Free energy of a spin-1 Heisenberg cluster of six sites

Quantum spins a, b, c, d, e, f of size 1 have H = ΣJ S·S′ = a·e + a·f + b·d + b·e + c·d + c·e. With ħ and Boltzmann's constant 1, bound F = −T ln Z at T = 2.

Bounds are rounded outwards (lower ones down, upper ones up), and the gaps between them come from the printed numbers.

There are 3⁶ = 729 states. With X = S(S + 1) = 2, the means mₙ of Hⁿ over them are m₁ = 0, m₂ = ΣJ²XX′/3 = (6×2²)/3 = 8 and, with no triangles, m₃ = −ΣJ³XX′/6 = −(6×2²)/6 = −4. Exact integer traces give the next ones as 1600/9, −7540/27, 160744/27, −1448804/81.

Adding angular momenta, e·(a + b + c) ≥ −4, a·f ≥ −2 and d·(b + c) ≥ −3, so H ≥ −9. Parallel spins give the ceiling 6.

Z/729 is the mean over the spectrum of φ(x) = exp(−(1/2)x), whose derivatives alternate in sign. A Gauss, Radau or Lobatto rule replaces the spectrum by a few weighted nodes with the same first K moments. It fixes none, one or both of those two ends as nodes, and the others are the roots of an orthogonal polynomial. By Hermite's remainder it overestimates Z if it has a node at −9, and otherwise underestimates it.
K = 2: Radau gives (8/89) φ(−9) + (81/89) φ(8/9) ≈ 8.091 + 0.584, so F ≥ −17.505.
   Radau gives (9/11) φ(−4/3) + (2/11) φ(6) ≈ 1.5936 + 0.0091, so F ≤ −14.126.
K = 3: Lobatto gives (124/2955) φ(−9) + 0.8346 φ(−10/23) + (137/1110) φ(6) ≈ 3.7774 + 1.0373 + 0.0061, so F ≥ −16.330.
   Gauss, from the roots of 2x² + x − 16, gives 0.4559775 φ((−1 − √129)/4) + 0.54402 φ((−1 + √129)/4) ≈ 2.13703 + 0.14905, so F ≤ −14.837.
K = 4: Radau, from the roots of 1233x² − 1647x − 7852, gives 0.018831 φ(−9) + 0.58364 φ(−1.943) + 0.39753 φ(3.278) ≈ 1.695 + 1.542 + 0.077, so F ≥ −15.580.
   Radau, from the roots of 279x² + 894x − 1226, gives 0.26311 φ(−4.2405) + 0.6660 φ(1.036) + (503/7091) φ(6) ≈ 2.1926 + 0.3967 + 0.0035, so F ≤ −15.088.
K = 5: Lobatto, from the roots of 119943x² + 165027x − 622412, gives 0.01036 φ(−9) + 0.38208 φ(−3.0675) + 0.5524 φ(1.692) + 0.05513 φ(6) ≈ 0.933 + 1.771 + 0.237 + 0.003, so F ≥ −15.343.
   Gauss, from the roots of 4527x³ + 6414x² − 97393x − 33204, gives 0.14269 φ(−5.2492) + 0.6271 φ(−0.3353) + 0.2302 φ(4.168) ≈ 1.9690 + 0.7416 + 0.0286, so F ≤ −15.198.
K = 6: Radau, from the roots of x³ − 1.10705x² − 18.1425x + 8.73796, gives 0.00636890 φ(−9) + 0.243717 φ(−3.9895) + 0.587385 φ(0.47379) + 0.162529 φ(4.6228) ≈ 0.573 + 1.791 + 0.463 + 0.016, so F ≥ −15.274.
   Radau, from the roots of x³ + 5.160x² − 9.520x − 23.78, gives 0.07683 φ(−6.082) + 0.4877 φ(−1.569) + 0.3934 φ(2.492) + 0.04206 φ(6) ≈ 1.608 + 1.069 + 0.113 + 0.002, so F ≤ −15.236.

Twenty traces took 0.3 s. Gaps are relative to −T ln 729 − F, which is 2.07 at the last row's midpoint, and K = 11 is skipped.
K | F ≥ | F ≤ | gap
6 | −15.274 | −15.236 | 1.8%
7 | −15.2555 | −15.2471 | 0.41%
8 | −15.2517 | −15.2499 | 0.087%
9 | −15.25081 | −15.25049 | 0.015%
10 | −15.250668 | −15.250614 | 0.0026%
12 | −15.2506363 | −15.2506350 | 6.3×10⁻⁵%
For the lower bound at K = 6, the bond-by-bond floor −12 gives −15.315, and the floor −8.58 from a certified diagonalization gives −15.270.

The susceptibility has χT = tr M²e^(−H/T)/Z, with M = ΣSᶻ. The same rules bound that trace, on the spectrum weighted by M², and it is divided by the opposite bound on Z. The mean of M² over all states is ΣX/3 = 4, that of M²H is (2/9)ΣJXX′ = 16/3, and higher powers of H give 1016/27, 2912/27, 67576/81, 701536/243. With K = 12:
T | F ≥ | F ≤ | χT ≥ | χT ≤
8 | −53.243 | −53.242 | 3.378 | 3.379
4 | −27.398 | −27.397 | 2.845 | 2.846
2 | −15.251 | −15.250 | 2.019 | 2.020
1 | −10.401 | −10.399 | 1.083 | 1.087
1/2 | −9.03 | −8.95 | 0.39 | 0.59